Superlattice of three kinds of layer, with ε₁, ε₂, ε₃, ε₄, ε₅, ε₆, ε₇ and ε₈

An infinite stack has layers of kinds A, B and C. A bracket is 1 if the layers that end at i match it, forwards or backwards, and 0 otherwise, where a dot matches any layer. The energy is the sum over i of w = ε₁[B] + ε₂[AB] + ε₃[AC] + ε₄[BC] + ε₅[A.A] + ε₆[A.B] + ε₇[A.C] + ε₈[ACB]. Bound the least energy per layer, E₀, over all sequences, for (ε₁, ε₂, ε₃, ε₄, ε₅, ε₆, ε₇, ε₈) = (2, −3, −5, 1, 3, −7, 1, 6), (2, 1, 2, −2, 1, −2, −2, 1) and (1, 3, −4, −1, 7, 2, −5, −4).

A sequence is a walk v → v′ on 9 states, the last two symbols, and w(x) is the cost of appending x. For any function u, u(v′) − u(v) telescopes, so E₀ ≥ min [w + u(v′) − u(v)] over all steps. Any cycle's mean cost is an upper bound, and the best u reaches the minimum mean cycle.

For (2, −3, −5, 1, 3, −7, 1, 6), no step is cheaper than appending A to BB, so E₀ ≥ −3 − 7 = −10. Let fₖ(v) = min [w + fₖ₋₁(v′)], with f₀ = 0, be the least cost of k steps from v.

v | w(A) | w(B) | w(C) | f₁ | f₂ | f₃ | f₄
AA | 3 | −8 | −4 | −8 | −13 | −23 | −30
AB | 0 | −5 | 2 | −5 | −15 | −22 | −30
AC | −2 | 2 | 1 | −2 | −7 | −9 | −18
BA | −7 | −1 | −5 | −7 | −15 | −20 | −30
BB | −10 | 2 | 1 | −10 | −17 | −25 | −30
BC | −6 | 3 | 0 | −6 | −11 | −13 | −22
CA | 1 | −1 | −5 | −5 | −7 | −16 | −23
CB | −2 | 2 | 1 | −2 | −9 | −17 | −23
CC | −4 | 3 | 0 | −4 | −9 | −11 | −20

Cutting the walk into free pieces of k steps gives E₀ ≥ min fₖ/k = −10, −17/2, −25/3, −15/2. Karp's algorithm finds the cycle (AABB), which gives E₀ ≤ −15/2, leaving gaps of 24%, 9.5%, 7.9%, 0. Gaps are relative to the full range of the energy per layer, from the minimum to the maximum mean cycle, 21/2. Take u = min [fₖ + (15/2)k] over k = 0 to 4. Then no excess Δ = w + u(v′) − u(v) + 15/2 is negative:

v | u | Δ(A) | Δ(B) | Δ(C)
AA | −1/2 | 21/2 | 0 | 4
AB | 0 | 15/2 | 0 | 19/2
AC | 0 | 11/2 | 19/2 | 17/2
BA | 0 | 0 | 13/2 | 5/2
BB | −5/2 | 0 | 19/2 | 11
BC | 0 | 3/2 | 21/2 | 15/2
CA | 0 | 8 | 13/2 | 5/2
CB | 0 | 11/2 | 7 | 17/2
CC | 0 | 7/2 | 21/2 | 15/2

Δ vanishes along BB → BA → AA → AB → BB, which repeats (AABB), so E₀ = (ε₁ + ε₂ + 2ε₆)/2 = −15/2. No other cycle ties. A cheapest fault, …(AABB) ABB (AABB)…, pays 13/2 on BA → AB. Now vary ε₂ alone. As E₀ is concave, certificates at the crossings and limits (not shown) prove the whole table.

a ground state | E₀ | range
(AB) | (5 + 2ε₂)/2 | ε₂ ≤ −35/2
(ABB) | (2ε₂ − 10)/3 | −35/2 ≤ ε₂ ≤ −16
(AABB) | (ε₂ − 12)/2 | −16 ≤ ε₂ ≤ 5
(AC) | −7/2 | ε₂ ≥ 5

For (2, 1, 2, −2, 1, −2, −2, 1), no step is cheaper than appending C to AB, so E₀ ≥ −2 − 2 = −4.

v | w(A) | w(B) | w(C) | f₁ | f₂ | f₃ | f₄ | f₅
AA | 1 | 1 | 0 | 0 | −3 | −3 | −5 | −6
AB | 2 | 0 | −4 | −4 | −4 | −6 | −7 | −8
AC | 3 | −1 | −2 | −2 | −3 | −4 | −5 | −7
BA | −2 | 3 | 2 | −2 | −2 | −5 | −5 | −7
BB | −1 | 2 | −2 | −2 | −3 | −4 | −6 | −6
BC | 1 | 0 | 0 | 0 | −2 | −3 | −4 | −6
CA | −2 | 3 | 2 | −2 | −2 | −5 | −5 | −7
CB | −1 | 2 | −2 | −2 | −3 | −4 | −6 | −6
CC | 0 | 0 | 0 | 0 | −2 | −3 | −5 | −6

So E₀ ≥ min fₖ/k = −4, −2, −2, −7/4, −8/5. Karp's algorithm finds the cycle (AABCB), which gives E₀ ≤ −6/5, leaving gaps of 76%, 22%, 22%, 15%, 11%. Gaps are relative to the full range, 37/10. Take u = min [fₖ + (6/5)k] over k = 0 to 5. Then no excess Δ = w + u(v′) − u(v) + 6/5 is negative:

v | u | Δ(A) | Δ(B) | Δ(C)
AA | −3/5 | 11/5 | 0 | 4/5
AB | −14/5 | 23/5 | 14/5 | 0
AC | −1 | 19/5 | 0 | 0
BA | −7/5 | 0 | 14/5 | 18/5
BB | −6/5 | 0 | 16/5 | 2/5
BC | 0 | 4/5 | 0 | 1
CA | −7/5 | 0 | 14/5 | 18/5
CB | −6/5 | 0 | 16/5 | 2/5
CC | −1/5 | 0 | 1/5 | 6/5

Δ vanishes along CB → BA → AA → AB → BC → CB, which repeats (AABCB), so E₀ = (2ε₁ + 2ε₂ + 2ε₄ + 2ε₆ + 2ε₇)/5 = −6/5. No other cycle ties. A cheapest fault, …(AABCB) CB (AABCB)…, pays 2/5 on CB → BC. Now vary ε₃ alone.

a ground state | E₀ | range
(AC) | (1 + 2ε₃)/2 | ε₃ ≤ −11/2
(ACC) | (2ε₃ − 4)/3 | −11/2 ≤ ε₃ ≤ −4
(AACC) | (ε₃ − 4)/2 | −4 ≤ ε₃ ≤ 8/5
(AABCB) | −6/5 | ε₃ ≥ 8/5

For (1, 3, −4, −1, 7, 2, −5, −4), no step is cheaper than appending C to AA, so E₀ ≥ −4 − 5 = −9.

v | w(A) | w(B) | w(C) | f₁ | f₂ | f₃ | f₄
AA | 7 | 6 | −9 | −9 | −14 | −23 | −28
AB | 10 | 3 | −6 | −6 | −12 | −17 | −26
AC | 3 | −2 | −5 | −5 | −14 | −19 | −28
BA | 2 | 4 | −4 | −4 | −9 | −18 | −23
BB | 5 | 1 | −1 | −1 | −7 | −12 | −21
BC | −6 | 0 | 0 | −6 | −11 | −20 | −25
CA | −5 | 4 | −4 | −5 | −14 | −19 | −28
CB | −2 | 1 | −1 | −2 | −7 | −12 | −21
CC | −9 | 0 | 0 | −9 | −14 | −23 | −28

So E₀ ≥ min fₖ/k = −9, −7, −23/3, −7. Karp's algorithm finds the cycle (AACC), which gives E₀ ≤ −7, leaving gaps of 14%, 0, 4.8%, 0. Gaps are relative to the full range, 14. Take u = min [fₖ + 7k] over k = 0 to 4. Then no excess Δ = w + u(v′) − u(v) + 7 is negative:

v | u | Δ(A) | Δ(B) | Δ(C)
AA | −2 | 14 | 15 | 0
AB | 0 | 17 | 10 | 1
AC | 0 | 10 | 5 | 0
BA | 0 | 7 | 11 | 3
BB | 0 | 12 | 8 | 6
BC | 0 | 1 | 7 | 5
CA | 0 | 0 | 11 | 3
CB | 0 | 5 | 8 | 6
CC | −2 | 0 | 9 | 7

Δ vanishes along CC → CA → AA → AC → CC, which repeats (AACC), so E₀ = (ε₃ + 2ε₇)/2 = −7. No other cycle ties. A cheapest fault, …(AACC) ACC (AACC)…, pays 3 on CA → AC. Now vary ε₂ alone.

a ground state | E₀ | range
(AB) | 4 + ε₂ | ε₂ ≤ −13
(ABCB) | (ε₂ − 5)/2 | −13 ≤ ε₂ ≤ −29/3
(AACBABC) | (2ε₂ − 32)/7 | −29/3 ≤ ε₂ ≤ −17/2
(AACC) | −7 | ε₂ ≥ −17/2